Young-diagram inequalities for an SU(3) strip with three sites, one triangle and one square per cell

For each n ∈ ℤ, the sites aₙ, bₙ and cₙ have three states (colours), P swaps two sites, and

H = Σₙ [P(aₙ, bₙ) + P(aₙ, cₙ) + P(cₙ, aₙ₊₁) + P(aₙ, aₙ₊₁) + P(bₙ, bₙ₊₁)].

Bound the ground-state energy per cell, e, in exact rationals.

Bounds and percentage ranges are rounded outwards (lower ends down, upper ends up), but values after ≈ are rounded to the nearest. The gap and percentages come from the printed bounds.

Averaged over n, let x = ⟨P(aₙ, bₙ)⟩, y = ⟨P(aₙ, cₙ) + P(cₙ, aₙ₊₁)⟩/2, z = ⟨P(aₙ, aₙ₊₁)⟩ and u = ⟨P(bₙ, bₙ₊₁)⟩, so that e = x + 2y + z + u. A block here is two groups of sites, with one coupling inside each and one between them. The sum P(A) of all swaps in a group equals Σ(column − row) over the boxes of its Young diagram, which has at most three rows and is written by row lengths. The swaps across are P(A; B) = P(A ∪ B) − P(A) − P(B), and α⊗β → γ gives the diagrams of A, B and A ∪ B. A block's lowest level, averaged over its images under the lattice's symmetries, is a linear inequality on the means, and a linear program combines these.

Single bonds give x ≥ −1, y ≥ −1, z ≥ −1 and u ≥ −1, so e ≥ −1 − 2 − 1 − 1 = −5. Such blocks of three gain nothing in x, y, z and u alone.

Blocks of four sites:
- P(c₁, b₂, c₂; a₂) is least for [21]⊗[1] → [211], at −2 − 0 = −2, so x + 2y ≥ −2 (the last optimum had −3).
- P(a₁, b₂; b₁, a₂) is least for [11]⊗[2] → [211], at −2 + 1 − 1 = −2, tied with [2]⊗[11] → [211] and [2]⊗[2] → [22], so 2x + z + u ≥ −2 (was −4).
- P(b₁, a₂, b₃; b₂) is least for [21]⊗[1] → [211], at −2 − 0 = −2, so x + 2u ≥ −2 (was −3).
- P(c₁, c₂, a₃; a₂) is least for [21]⊗[1] → [211], at −2 − 0 = −2, so 2y + z ≥ −2 (was −3).
Then e = (1/5)(x + 2y) + (1/5)(2x + z + u) + (2/5)(x + 2u) + (4/5)(2y + z) ≥ −2/5 − 2/5 − 4/5 − 8/5 = −16/5 = −3.2. An optimal point is x = −2/5, y = −4/5, z = −2/5, u = −4/5.

Blocks of up to five sites:
- P(c₁, b₂, c₂, a₃; a₂) is least for [22]⊗[1] → [221], at −2 − 0 = −2, tied with [31]⊗[1] → [311], so x + 2y + z ≥ −2 (was −12/5).
- P(a₁, c₁, c₂, a₃; a₂) is least for [22]⊗[1] → [221], at −2 − 0 = −2, tied with [31]⊗[1] → [311], so y + z ≥ −1 (was −6/5).
- 2P(a₁, a₂; c₁) − P(a₁, a₂) is least for [11]⊗[1] → [111], at 2(−3 + 1) − (−1) = −3, tied with [2]⊗[1] → [21], so 4y − z ≥ −3.
Then e = (1/2)(x + 2y + z) + (1/2)(x + 2u) + (3/5)(y + z) + (1/10)(4y − z) ≥ −1 − 1 − 3/5 − 3/10 = −29/10 = −2.9. An optimal point is x = −1/5, y = −4/5, z = −1/5, u = −9/10.

Blocks of six sites:
- P(a₁, c₁, b₂, c₂, a₃; a₂) is least for [32]⊗[1] → [321], at 0 − 2 = −2, tied with [41]⊗[1] → [411], so x + 2y + 2z ≥ −2 (was −11/5).
Then e = (1/2)(x + 2y + 2z) + (1/2)(x + 2u) + (1/5)(y + z) + (1/5)(4y − z) ≥ −1 − 1 − 1/5 − 3/5 = −14/5 = −2.8. An optimal point is x = 0, y = −4/5, z = −1/5, u = −1.

All two-group blocks of up to six among seven consecutive sites (ordered a₁, b₁, c₁, a₂, …), with 13 unknowns, stay at −14/5.

From above, take products of antisymmetrized blocks. A swap is −1 inside one, and between blocks its mean is the chance of equal colours. Periods of 1, 2, 3 and 4 cells were searched.
- Single sites, repeated every two cells: give colour 1 to a₁, b₂, colour 2 to b₁, c₁, c₂ and colour 3 to a₂. Then x = 0, y = 0, z = 0 and u = 0, so e ≤ 0.
- Pairs, repeated every three cells: antisymmetrize c₁a₂ in colours {1, 2}, b₂b₃ in colours {2, 3} and a₃c₃ in colours {1, 2}; give colour 1 to b₁ and colour 3 to a₁, c₂. Then x = (0 + 2×1/4)/3 = 1/6, y = (−2×1 + 4×0)/6 = −1/3, z = (2×0 + 1/2)/3 = 1/6 and u = (2×0 − 1)/3 = −1/3, so e ≤ −2/3 ≈ −0.6667.
- Up to three sites, repeated every three cells: antisymmetrize a₁c₁a₂ in a singlet, b₁b₂b₃ in a singlet and c₂a₃c₃ in a singlet. Then x = 1/3, y = (−4×1 + 2×1/3)/6 = −5/9, z = (−1 + 2×1/3)/3 = −1/9 and u = (−2×1 + 1/3)/3 = −5/9, so e ≤ −13/9 ≈ −1.4444.

Numerically, weighted clusters of 9 sites certify e ≥ −2.527 (1 s for the best cluster tried), and a matrix-product state of bond dimension 32 certifies e ≤ −2.083 (5 s). The gap between the rational bounds −14/5 and −13/9 is 1.36, about 36% of the best upper bound's depth below the infinite-temperature energy of 5/3. By the numerical bounds, the rational lower bound's own error is 20 to 53% of that gap.

The matrix-product state has x = −0.159, y = −0.605, z = −0.151 and u = −0.564 (uncertified).

With coupling J on the u bonds, e = x + 2y + z + Ju. The inequalities above give:

J | optimal x, y, z, u | e ≥
0 to 4/5 | −1/2, −3/4, 0, −3/4 | −2 − (3/4)J
4/5 to 4 | 0, −4/5, −1/5, −1 | −9/5 − J